How many s, p, d, f and g electrons does Cf²⁰⁺ have?

The californium ion Cf²⁰⁺ has 78 electrons and a fixed nucleus, with H = Σᵢ(−½∇ᵢ² − 98/rᵢ) + W (continuum, nonrelativistic, atomic units), where W sums 1/rᵢⱼ over 3003 pairs. Let n count the electrons with orbital angular momentum l. Bound ⟨n⟩ in an exact ground state, of energy E.

Bounds are rounded outwards (lower ones down, upper ones up). The gap and percentages come from the printed numbers.

The Hartree–Fock determinant [Xe] 4f¹⁴ 5d¹⁰ ¹S gives E ≤ −29694. So for any number t, a lower bound L on H + tn gives, in the ground state, t⟨n⟩ ≥ L − E ≥ L + 29694. Smearing the 78 electrons to Gaussians of width s lowers their repulsion, and their difference from a screening charge (charges q shaped like exp(−r²/a²)) has a positive Coulomb energy. Dropping that square gives Onsager's inequality W ≥ Σᵢu(rᵢ) − D, with u(r) = maxₛ[Σq erf(r/√(a² + s²))/r − 1/(√(2π)s)] and D = ΣΣqq′/√(π(a² + a′²)). That leaves independent electrons, whose lowest levels we add up. At t = 0, (q, a) = (3.3, 0.02), (13.2, 0.071), (32.9, 0.21), (28.5, 0.53) gives D ≤ 10171.44 (the unrounded sum of self-energies near 217, 979, 2056, 611 and cross terms near 666, 581, 200, 2211, 794, 1856). At a few radii, with one term for each Gaussian and the smeared electron's self-energy last, adding the terms as rounded:

r | best s | u(r) | screened charge 98 − ru
0.01 | 0.011 | 153 + 206 + 176 + 61 − 36 = 560 | 92.4
0.03 | 0.016 | 99 + 194 + 175 + 61 − 25 = 504 | 82.9
0.1 | 0.035 | 33.0 + 122.2 + 162.4 + 59.8 − 11.4 = 366.0 | 61.4
0.3 | 0.083 | 11.0 + 44.0 + 103.1 + 54.2 − 4.8 = 207.5 | 35.8
1 | 0.33 | 3.30 + 13.20 + 32.89 + 27.83 − 1.21 = 76.01 | 22.0

Lower bounds on the filled levels of −½∇² − 98/r + u are 1s² −4257.43, 2s² −767.05, 2p⁶ −746.13, 3s² −211.77, 3p⁶ −201.00, 3d¹⁰ −180.33, 4s² −68.24, 4p⁶ −63.04, 4d¹⁰ −53.17, 4f¹⁴ −39.40, 5s² −27.22, 5p⁶ −24.99, 5d¹⁰ −20.94, so E ≥ −19970.38 − 10171.44 ≥ −30142. That gap, 448 or 1.5% of the upper bound's size, gets divided by t, so t can't be small, while a large t distorts the atom.

The term tn shifts every level of one l by t, so t > 0 bounds the count from below and t < 0 from above. Each time the screening is refitted and the levels are refilled. An l that the determinant leaves empty is only lowered. The table has the best t of a round series, and, if that gives information, a smaller and a larger one.

l | t | L | count
s | 100 | −29413 | ≥ 2.8
s | 200 | −28814 | ≥ 4.4
s | 500 | −27612 | ≥ 4.1
s | −20 | −30391 | ≤ 34.9
s | −50 | −31092 | ≤ 28.0
s | −100 | −32780 | ≤ 30.9
p | 100 | −28590 | ≥ 11.0
p | 200 | −27404 | ≥ 11.4
p | 500 | −25583 | ≥ 8.2
p | −20 | −30714 | ≤ 51.0
p | −50 | −31814 | ≤ 42.4
p | −100 | −34276 | ≤ 45.9
d | 20 | −29690 | ≥ 0.2
d | 50 | −29159 | ≥ 10.7
d | 100 | −28659 | ≥ 10.3
d | −20 | −30783 | ≤ 54.5
d | −50 | −32002 | ≤ 46.2
d | −100 | −34653 | ≤ 49.6
f | 20 | −29862 | ≥ −8.4 (no information)
f | 50 | −29664 | ≥ 0.6
f | 100 | −29664 | ≥ 0.3
f | −20 | −30622 | ≤ 46.4
f | −50 | −31589 | ≤ 37.9
f | −100 | −33848 | ≤ 41.6
g | −20 | −30275 | ≤ 29.1
g | −50 | −30911 | ≤ 24.4
g | −100 | −32857 | ≤ 31.7

With the p levels raised by 200, (q, a) = (2.6, 0.018), (10.7, 0.062), (28.3, 0.18), (36.2, 0.54) gives D ≤ 9401.18 and, per electron, the lower bounds 1s² −4281.30, 2s² −786.04, 2p⁶ −566.06, 3s² −225.53, 3d¹⁰ −195.44, 4s² −76.55, 4d¹⁰ −61.89, 4f¹⁴ −48.63, 5s² −30.22, 5d¹⁰ −23.69, 5f¹⁴ −18.20, 6s² −15.32, 3p² −15.21, so H + tn ≥ −18002.52 − 9401.18 ≥ −27404. Compared with t = 0, the filling has 14 more in 5f and 2 more in 6s, with 4 fewer in 3p, 6 fewer in 4p and 6 fewer in 5p. Hence the p count is ≥ (−27404 + 29694)/200 ≥ 11.4.

With the d levels lowered by 50, (q, a) = (3.8, 0.022), (16.5, 0.081), (32.4, 0.25), (24.4, 0.93) gives D ≤ 8750.65 and, per electron, the lower bounds 1s² −4285.44, 2s² −792.97, 2p⁶ −772.12, 3d¹⁰ −255.38, 3s² −236.41, 3p⁶ −225.77, 4d¹⁰ −122.35, 4s² −86.95, 4p⁶ −81.86, 5d¹⁰ −81.45, 6d¹⁰ −65.99, 4f¹² −59.72, so H + tn ≥ −23250.38 − 8750.65 ≥ −32002. Compared with t = 0, the filling has 10 more in 6d, with 2 fewer in 4f, 2 fewer in 5s and 6 fewer in 5p. Hence the d count is ≤ (−32002 + 29694)/(−50) ≤ 46.2.

With the g levels lowered by 50, (q, a) = (3.9, 0.022), (17, 0.083), (33.6, 0.28), (23.1, 0.88) gives D ≤ 8685.22 and, per electron, the lower bounds 1s² −4290.70, 2s² −798.31, 2p⁶ −777.65, 3s² −239.13, 3p⁶ −228.72, 3d¹⁰ −208.99, 4s² −86.18, 4p⁶ −81.18, 4d¹⁰ −71.90, 5g¹⁸ −68.04, 6g¹⁴ −59.81, so H + tn ≥ −22224.90 − 8685.22 ≥ −30911. Compared with t = 0, the filling has 18 more in 5g and 14 more in 6g, with 14 fewer in 4f, 2 fewer in 5s, 6 fewer in 5p and 10 fewer in 5d. Hence the g count is ≤ (−30911 + 29694)/(−50) ≤ 24.4.

Taking the best rows, and that each count lies between 0 and 78:

l | determinant | certified
s | 2 + 2 + 2 + 2 + 2 | 4.4 to 28.0
p | 6 + 6 + 6 + 6 | 11.4 to 42.4
d | 10 + 10 + 10 | 10.7 to 46.2
f | 14 | 0.6 to 37.9
g | 0 | 0.0 to 24.4

The lower bounds account for 27.1 of the 78 electrons, or 35%. The table shows a positive mean count for s, p, d and f, and leaves that open for g.